Delsarte–Yudin bounds for 43 axes on ℝP² with the Coulomb repulsion 1/r

N = 43 undirected axes in ℝ³ act as classical particles. Two at an angle θ have the distance r = sin θ. The energy E sums 1/r over all 903 pairs, and E₀ is its minimum.

Bounds are rounded outwards (lower ones down, upper ones up). Gaps come from the printed bounds.

With t = cos²θ, a pair has f(t) = 1/(1 − t)^(1/2). The zonal polynomials of ℝP² are P₁ = (3t − 1)/2, P₂ = (35t² − 30t + 3)/8, P₃ = (231t³ − 315t² + 105t − 5)/16, P₄ = (6435t⁴ − 12012t³ + 6930t² − 1260t + 35)/128, P₅ = (46189t⁵ − 109395t⁴ + 90090t³ − 30030t² + 3465t − 63)/256, … By the addition theorem, each structure factor S_k = 1 + (2/43) Σ_pairs P_k(t) is a sum of squares. For h = Σ c_k P_k,
E = 924.5 c₀ − 21.5 h(1) + Σ_pairs (f − h) + 21.5 Σ_(k≥1) c_k S_k,
so E₀ ≥ 924.5 c₀ − 21.5 h(1) if h ≤ f and c₁, c₂, … ≥ 0.

Where should h touch f? The uniform moments are ⟨t^j⟩ = 1/3, 1/5, 1/7, 1/9, 1/11, 1/13, 1/15, 1/17, … If S₁ to S_m vanished, a particle's 42 partners would have Σ t^j = 43⟨t^j⟩ − 1 = 40/3, 38/5, 36/7, 34/9, 32/11, 30/13, 28/15, 26/17, … up to j = m. Rule m, the Gauss or Radau quadrature for these sums, puts w partners at each root t of a polynomial. As f's derivatives are nonnegative, its Hermite interpolant there is an h ≤ f. Each has c_k ≥ 0, and proves E₀ ≥ 21.5 Σ w f. The last column is the rule's own 1 + Σ w P_(m+1)(t), which no real configuration can make negative. All entries are calculated from the unrounded t and w.
m | polynomial | t (w) | f(t) | lower bound | S_(m+1)
1 | 63t − 20 | 0.317 (42) | 1.210 | 1093 | −15
2 | t(100t − 57) | 0 (18.61), 0.570 (23.39) | 1.000, 1.525 | 1167.0 | −12
3 | 1295t² − 1050t + 99 | 0.109 (27.23), 0.702 (14.77) | 1.059, 1.832 | 1201.8 | −9.5
4 | t(2079t² − 2170t + 435) | 0 (11.81), 0.271 (19.92), 0.773 (10.27) | 1.000, 1.171, 2.100 | 1219.0 | −7.6
5 | 3234t³ − 4095t² + 1260t − 55 | 0.052 (19.26), 0.402 (14.97), 0.812 (7.78) | 1.027, 1.293, 2.309 | 1227.31 | −5.6
6 | t(4719t³ − 6930t² + 2835t − 280) | 0 (8.42), 0.145 (15.47), 0.491 (11.66), 0.833 (6.44) | 1.000, 1.082, 1.401, 2.444 | 1230.70 | −3.1
7 | 96525t⁴ − 156156t³ + 76230t² − 11340t + 245 | 0.026 (13.73), 0.219 (12.48), 0.533 (9.85), 0.839 (5.95) | 1.013, 1.132, 1.464, 2.495 | 1231.578 | 1.2
At m = 8, the rule has a root outside (0, 1). Rule 7 has S₉ = 9.2, S₁₀ = −4.0, S₁₁ = 0.36, S₁₂ = 0.37, S₁₃ = 0.63.

For an explicit h of degree 4, round the nodes to 0, 0.3, 0.3, 0.8, 0.8 (doubled where h is tangent). Calculated unrounded and shown to 4 decimals, f's divided differences are
order 0: 1, 1.1952, 1.1952, 2.2361, 2.2361
order 1: 0.6508, 0.8537, 2.0817, 5.5902
order 2: 0.6766, 2.4559, 7.017
order 3: 2.2241, 9.1222
order 4: 8.6226
h = 1 + 0.6508t + 0.6766t(t − 0.3) + 2.2241t(t − 0.3)² + 8.6226t(t − 0.3)²(t − 0.8)
= 1 + 0.0271t + 4.257t² − 9.8474t³ + 8.6226t⁴
= 1.4117 + 1.2452 P₁ + 0.798 P₂ + 0.4328 P₃ + 0.1715 P₄.
Here f − h = t(t − 0.3)²(t − 0.8)² f⁽⁵⁾(ξ)/120 ≥ 0, h(1) = 4.0592 and E₀ ≥ 1217.

Rule 7 violates S₁₀ ≥ 0. Linear programs go further, with h ≤ f proved in interval arithmetic.
degree | k > 7 held at S_k ≈ 0 | nearest shells t (w) with w ≥ 0.01, uncertified | lower bound | next S_k ≤ −0.002 (k ≤ 24) | seconds
10 | 10 | 0.236 (11.4), 0.539 (9.55), 0.84 (5.9) | 1231.632 | S₁₁ = −4.0 | 0.05
11 | 10, 11 | 0.291 (7.4), 0.549 (8.89), 0.841 (5.84) | 1231.699 | S₁₂ = −3.5 | 0.04
12 | 10, 11, 12 | 0.39 (4.72), 0.565 (7.47), 0.841 (5.77) | 1231.762 | S₁₃ = −2.6 | 0.05
13 | 10, 11, 12, 13 | 0.456 (5.54), 0.587 (5.4), 0.842 (5.71) | 1231.804 | S₁₄ = −1.1 | 0.05
24 | 10, 11, 12, 13, 14, 17, 20, 21, 22 | 0.48 (6.05), 0.599 (4.36), 0.842 (5.68) | 1231.815 | – | 0.07

The best of 1000 numerical descents has, numerically, the point group Oh, 5 kinds of site (12 + 12 + 12 + 4 + 3) and the Delaunay coordinations 4 (×3), 5 (×12), 6 (×16), 7 (×12), with t from 0 to 0.862. Its verified energy gives 1231.815 ≤ E₀ ≤ 1232.215. Random positions average 1418.4, so the correlation energy (the amount that the upper bound saves) is 186.2. Relative to the correlation energy, the gap is 75% at degree 1, 35% at 2, 16% at 3, 7.1% at 4, 2.6% at 5, 0.81% at 6, 0.34% at 7, 0.31% at 10, 0.28% at 11, 0.24% at 12, 0.22% at 13 and 0.21% at 24.

Of the remaining gap of 0.400, Σ (f − h) supplies 52.6% (all shares are uncertified, and from unrounded values). Here the trial's pairs are assigned to the relaxed optimum's nearest shell in t, for the first 7 of 9:
r | partners, relaxed | partners, trial | share of gap
0.397 | 5.68 | 6.42 | 52.2%
0.633 | 4.36 | 3.35 | 0.2%
0.721 | 6.05 | 6.7 | 0.2%
0.845 | 2.42 | 1.67 | under 0.1%
0.877 | 5.79 | 5.3 | under 0.1%
0.931 | 5.21 | 6.98 | under 0.1%
0.975 | 4.17 | 3.35 | under 0.1%
The S_k supply 47.4%, with 9.4% from those that the next table leaves out. Forbidding P_k at degree 24 adds the last column to the relative gap. A 0 means zero within the solvers' tolerance.
k | c_k | relaxed S_k | trial S_k | share of gap | loss
1 | 1.38 | 0 | 0 | 0% | 158%
2 | 0.981 | 0 | 0.00049 | 2.6% | 65%
5 | 0.186 | 0 | 0.0017 | 1.7% | 5.5%
6 | 0.0737 | 0 | 0.0042 | 1.7% | 2.0%
7 | 0.0183 | 0 | 0.00011 | under 0.1% | 0.54%
8 | 0 | 2.7 | 3.7 | 0% | 0
9 | 0 | 4.7 | 2.9 | 0% | 0
10 | 0.00436 | 0 | 0.25 | 5.9% | 0.080%
11 | 0.00622 | 0 | 0.60 | 20.2% | 0.063%
13 | 0.00233 | 0 | 0.47 | 5.9% | 0.021%

No slack term can exceed the gap, so a ground state has every r ≥ 0.24 (by interval bounds on the last f − h; the trial's least is 0.372) and S₁ ≤ 0.400/(21.5c₁) ≤ 0.014.